Seven particles with gravity in two dimensions: the lowest level of each permutation symmetry

Seven particles of equal mass move in the two-dimensional continuum at zero total momentum, with H = Σpᵢ²/2m + Σv(rᵢⱼ) over 21 pairs and v(r) = −1/r. Units are ħ = m = 1. Functions of their positions are sorted by Young diagrams, from the symmetric [7] to the antisymmetric [1,1,1,1,1,1,1]. Bound the bottom E of the spectrum for each diagram. Which orderings follow?

Bounds are rounded outwards (lower ones down, upper ones up). Gaps come from the printed numbers.

Pairs. At zero total momentum H is the sum over pairs of ap² + v with a = 2/7 (Hall–Post), so an even pair is above that operator's lowest even level, and an odd pair above its lowest odd one (0 if there is none). These are at least −7/2 and −7/18. On average, even pairs outnumber odd ones by the diagram's content, Σ(column − row).
Stars. H is also half the sum, over each choice of a central particle, of the others moving independently around it in ap² + v with a = 1/6 (Lévy-Leblond). They must fill its levels as if each column of the diagram were one kind of fermion. Let Fₙ be the sum of the lowest n states; labels such as 1p count the levels within a partial wave. A column of length n then contributes [(7 − n)Fₙ + nFₙ₋₁]/2. The lowest states are at or above −6 (1s), −2/3 (2s, 1p ×2) and −6/25 (3s, 2p ×2).
diagram | content | even, odd pairs | pairs: E ≥
[7] | 21 | 21, 0 | −73.50
[6,1] | 14 | 17.5, 3.5 | −62.62
[5,2] | 9 | 15, 6 | −54.84
[5,1,1] | 7 | 14, 7 | −51.73
[4,3] | 6 | 13.5, 7.5 | −50.17
[4,2,1] | 3 | 12, 9 | −45.50
[4,1,1,1] | 0 | 10.5, 10.5 | −40.84
[3,3,1] | 1 | 11, 10 | −42.39
[3,2,2] | −1 | 10, 11 | −39.28
[3,2,1,1] | −3 | 9, 12 | −36.17
[3,1,1,1,1] | −7 | 7, 14 | −29.95
[2,2,2,1] | −6 | 7.5, 13.5 | −31.50
[2,2,1,1,1] | −9 | 6, 15 | −26.84
[2,1,1,1,1,1] | −14 | 3.5, 17.5 | −19.06
[1,1,1,1,1,1,1] | −21 | 0, 21 | −8.17
Stars beat pairs for none of these; for [1,1,1,1,1,1,1] they give 3.5 F₆ ≥ −29.68.

Upper bounds come from one determinant for each column, a product that has exactly that symmetry because the columns fill nested sets of oscillator orbitals, the lowest being exp(−r²/2s), filled in the order x, y, xx, xy, …. With Q quanta, their internal kinetic energy is (Q + 6)/2s, and their potential energy is a sum of Talmi integrals Iₖ, the means of v in the densities r²ᵏ exp(−r²/2s). As v is concave in r², any tangent α + λr² lies above it, and that solvable problem bounds E from the same side (envelope theory). The gap to the best lower bound is relative to the size of the lower bound.
diagram | Q | ⟨V⟩ | s | E ≤ | envelope: E ≤ | gap
[7] | 0 | 21I₀ | 0.052 | −57.72 | −18.37 | 21%
[6,1] | 1 | (35/2)I₀ + (7/2)I₁ | 0.0842 | −41.57 | −13.49 | 34%
[5,2] | 2 | (59/4)I₀ + (11/2)I₁ + (3/4)I₂ | 0.129 | −31.04 | −10.33 | 43%
[5,1,1] | 2 | 14I₀ + 7I₁ | 0.133 | −30.06 | −10.33 | 42%
[4,3] | 3 | (51/4)I₀ + 6I₁ + (9/4)I₂ | 0.187 | −24.02 | −8.16 | 52%
[4,2,1] | 3 | (23/2)I₀ + (17/2)I₁ + I₂ | 0.198 | −22.69 | −8.16 | 50%
[4,1,1,1] | 4 | (81/8)I₀ + 10I₁ − (11/8)I₂ + (9/4)I₃ | 0.272 | −18.41 | −6.61 | 55%
[3,3,1] | 4 | (39/4)I₀ + (17/2)I₁ + (11/4)I₂ | 0.282 | −17.74 | −6.61 | 58%
[3,2,2] | 4 | 9I₀ + 10I₁ + 2I₂ | 0.293 | −17.08 | −6.61 | 57%
[3,2,1,1] | 5 | (131/16)I₀ + (181/16)I₁ − (27/16)I₂ + (51/16)I₃ | 0.382 | −14.41 | −5.46 | 60%
[3,1,1,1,1] | 6 | (25/4)I₀ + (107/8)I₁ − (7/2)I₂ + (39/8)I₃ | 0.53 | −11.31 | −4.59 | 62%
[2,2,2,1] | 6 | 6I₀ + (99/8)I₁ − (3/4)I₂ + (27/8)I₃ | 0.546 | −10.99 | −4.59 | 65%
[2,2,1,1,1] | 7 | (79/16)I₀ + (221/16)I₁ − (63/16)I₂ + (99/16)I₃ | 0.711 | −9.14 | −3.91 | 66%
[2,1,1,1,1,1] | 8 | 3I₀ + 17I₁ − 8I₂ + 9I₃ | 0.975 | −7.17 | −3.37 | 62%
[1,1,1,1,1,1,1] | 11 | (173/8)I₁ − (39/2)I₂ + (207/8)I₃ − (53/4)I₄ + (25/4)I₅ | 2.04 | −4.17 | −2.28 | 49%

What follows. The bounds order 40 of the 105 pairs of diagrams, through chains of these steps: [7] is below [5,2], [5,1,1], [4,3], [4,2,1], [4,1,1,1], [3,3,1], [3,2,2], [3,2,1,1] and [2,2,2,1]; [6,1] is below [4,1,1,1], [3,2,2], [3,2,1,1], [3,1,1,1,1], [2,2,2,1], [2,2,1,1,1] and [2,1,1,1,1,1]; [5,2] and [5,1,1] are below [3,1,1,1,1], [2,2,1,1,1] and [2,1,1,1,1,1]; [4,3] and [4,2,1] are below [2,1,1,1,1,1] and [1,1,1,1,1,1,1]; [4,1,1,1], [3,3,1], [3,2,2], [3,2,1,1], [3,1,1,1,1], [2,2,2,1] and [2,2,1,1,1] are below [1,1,1,1,1,1,1].